Moment hierarchy for the spin-1/2 XXZ model on the diamond lattice, Δ = 0.5

Spins 1/2 with Pauli matrices X, Y, Z sit on the infinite diamond lattice. Its 3D cell has two sites (A1, A2), and A2(1,0,0) is A2 shifted by (1,0,0) cells. Each cell's four bonds are equivalent, with J = 1: A1–A2, A1–A2(1,0,0), A1–A2(0,1,0), A1–A2(0,0,−1).
H = Σ J (XᵢXⱼ + YᵢYⱼ + Δ ZᵢZⱼ) counts each bond once, with Δ = 0.5. Bound the ground-state energy per site, e.

Bounds and proved ranges are rounded outwards (lower ends down, upper ends up). Gaps and percentages come from the printed numbers.

Let t be the mean of ⟨XX + YY⟩ over the bonds and z that of ⟨ZZ⟩ over the bonds. Then e = 2t + z. Averaged over spin rotations about z, a bond has ⟨XX⟩ = ⟨YY⟩ = t/2. Squares give a first bound. Products are symmetrized, so that anticommuting strings cancel, and a string outside H is bounded by ±1.
Call A1 site 0 and A2, A2(1,0,0), A2(0,1,0), A2(0,0,−1) sites 1 to 4, with T₁ = X₀X₁+X₀X₂+X₀X₃+X₀X₄+Y₀Y₁+Y₀Y₂+Y₀Y₃+Y₀Y₄ and T₂ = Z₀Z₁+Z₀Z₂+Z₀Z₃+Z₀Z₄. For V = 7 + T₁ + 0.6 T₂,
  0 ≤ V² = 49 + 14T₁ + 8.4 T₂ + T₁² + 1.2 T₁T₂ + 0.36 T₂².
On average T₁ = 4t, T₂ = 4z, T₁² ≤ 32 − 8z, T₁T₂ = −4t and T₂² ≤ 16, so 51.2 t + 25.6 z ≥ −86.76.
Multiplying by 0.03906 gives e ≥ −3.38885 + R, with the remainder R = 0.00013 t + 0.00007 z (rounded away from zero). Since t ≥ −2 and z ≥ −1, R ≥ −0.00033. So e ≥ −3.3892.

Any state bounds e from above. These repeat a unit along the given cell vectors, perhaps with commuting or disjoint gates on top, so that interval arithmetic can evaluate them on the infinite lattice.
optimized unit | repeated by | e ≤
two unentangled spins | (1,0,0) (0,1,0) (0,0,1) | −2 + 10⁻⁶
two spins with 4 commuting gates exp(−iθSᶻSᶻ), one a bond, in local axes | (1,0,0) (0,1,0) (0,0,1) | −2.3361
one 16-site cluster | (2,0,0) (1,0,2) (1,−2,0) | −2.2282
one 14-site cluster joined by three 4-site and one 2-site gate | (2,−1,0) (1,0,2) (0,2,1) | −2.3442

The matrix ⟨P†Q⟩ over any list of operators is positive semidefinite in every state. A ground state averaged over symmetries keeps its energy, so entries can be equated under translations and 48 point operations, and many vanish or coincide by spin symmetries and time reversal. Optimizing over the remaining entries, or moments, is a semidefinite program, whose dual certificate is verified in interval arithmetic. The list is centred on A1, with 1 included, and reach is the sum of an operator's sites' distances from the centre, in bonds. For example, with A1, A2, A2(1,0,0), A2(0,1,0) as sites 0 to 3, the matrix's real part includes
P \ Q | X₀ | X₁ | X₂ | iZ₀Y₂ | iZ₀Y₃
X₀ | 1 | (1/2)t | (1/2)t | (1/2)t | (1/2)t
X₁ | (1/2)t | 1 | ⟨X₁X₂⟩ | 0 | 0
X₂ | (1/2)t | ⟨X₁X₂⟩ | 1 | −z | 0
iZ₀Y₂ | (1/2)t | 0 | −z | 1 | ⟨X₁X₂⟩
iZ₀Y₃ | (1/2)t | 0 | 0 | ⟨X₁X₂⟩ | 1

rung | operators added (how many) | moments | e ≥ | relative gap to −2.3442 | uncertified t, z | seconds
1 | X, Y, Z to reach 1 (15); H's own bond strings to reach 1 (12) | 4 | −2.7864 | 19% | −1.21, −0.37 | <0.1
2 | X, Y, Z to reach 5 (441); H's own bond strings to reach 5 (156) | 197 | −2.7864 | 19% | −1.21, −0.37 | 1
3 | other Pauli strings on bonds to reach 3 (96) | 227 | −2.4718 | 5.4% | −1.11, −0.25 | 2
4 | products of spins two steps apart to reach 2 (162) | 406 | −2.4342 | 3.8% | −1.09, −0.25 | 3
5 | three-spin products to reach 2 (162) | 794 | −2.4310 | 3.7% | −1.09, −0.25 | 4
6 | X, Y, Z to reach 6 (717); H's own bond strings to reach 7 (336); other Pauli strings on bonds to reach 5 (312); three-spin products to reach 3 (486) | 1838 | −2.4117 | 2.9% | −1.08, −0.24 | 26
Three-spin products live on connected triples.

Starting from rung 5's −2.4310, each group of operators is either dropped or extended by one shell, and the extensions' gains were used to choose rung 6:
operators | e ≥ if dropped | next reach (how many) | moments | e ≥ if extended
X, Y, Z | −2.4951 | 6 (717) | 1131 | −2.4264
H's own bond strings | −2.4314 | 7 (336) | 1052 | −2.4308
other Pauli strings on bonds | −2.4723 | 5 (312) | 966 | −2.4215
products of spins two steps apart | −2.4529 | 4 (702) | 1622 | −2.4238
three-spin products | −2.4342 | 3 (486) | 989 | −2.4233
Dropping X, Y, Z costs most, 0.0641 or 74% of that rung's gap. Of the extensions that were run, that of other Pauli strings on bonds gains most, 0.0095 or 11% of that rung's gap.

Rung 6 raises the −3.3892 worked out above to −2.4117, with a separate certificate that isn't printed. So −2.4117 ≤ e ≤ −2.3442, which is 0.3442 to 0.4117 below the unentangled state's −2. Quantum Monte Carlo on 1024 sites at temperature 1/10 gives an uncertified −2.3663 ± 0.0006, 67% of the way from the lower bound to the upper. Minimizing and maximizing a mean under rung 5 and e ≤ −2.3442 bounds it too.
symmetry-averaged mean | rung 6, uncertified | best trial state | proved range
t | −1.083 | −1.066 | −1.109 to −0.972
z | −0.245 | −0.212 | −0.400 to −0.140
XX on A1–A1(1,0,0) (2 steps) | 0.406 | not run | 0.274 to 0.485
XX on A1–A2(1,1,0) (3 steps) | −0.397 | not run | −0.494 to −0.228
XX on A1–A2(−1,0,0) (3 steps) | −0.388 | not run | −0.496 to −0.194
XX on A1–A1(1,1,1) (4 steps) | 0.391 | not run | 0.169 to 0.528
XX on A1–A1(1,1,0) (4 steps) | 0.383 | not run | not run

At other values of Δ, rung 5 and a state with commuting gates, its repeating unit and angles chosen afresh for each row, give these bounds, beside the rung's uncertified means:
Δ | e ≥ | e ≤ | relative gap | t | z | XX on A1–A1(1,0,0)
−0.1 | −2.1819 | −2.1293 | 2.5% | −1.11 | −0.17 | 0.47
0.1 | −2.2539 | −2.1894 | 2.9% | −1.11 | −0.19 | 0.45
0.3 | −2.3365 | −2.2587 | 3.4% | −1.10 | −0.22 | 0.43
0.7 | −2.5389 | −2.4204 | 4.9% | −1.07 | −0.29 | 0.37
0.9 | −2.6662 | −2.5107 | 6.2% | −1.01 | −0.36 | 0.32
1.3 | −3.1427 | −3.0573 | 2.8% | −0.57 | −0.77 | 0.07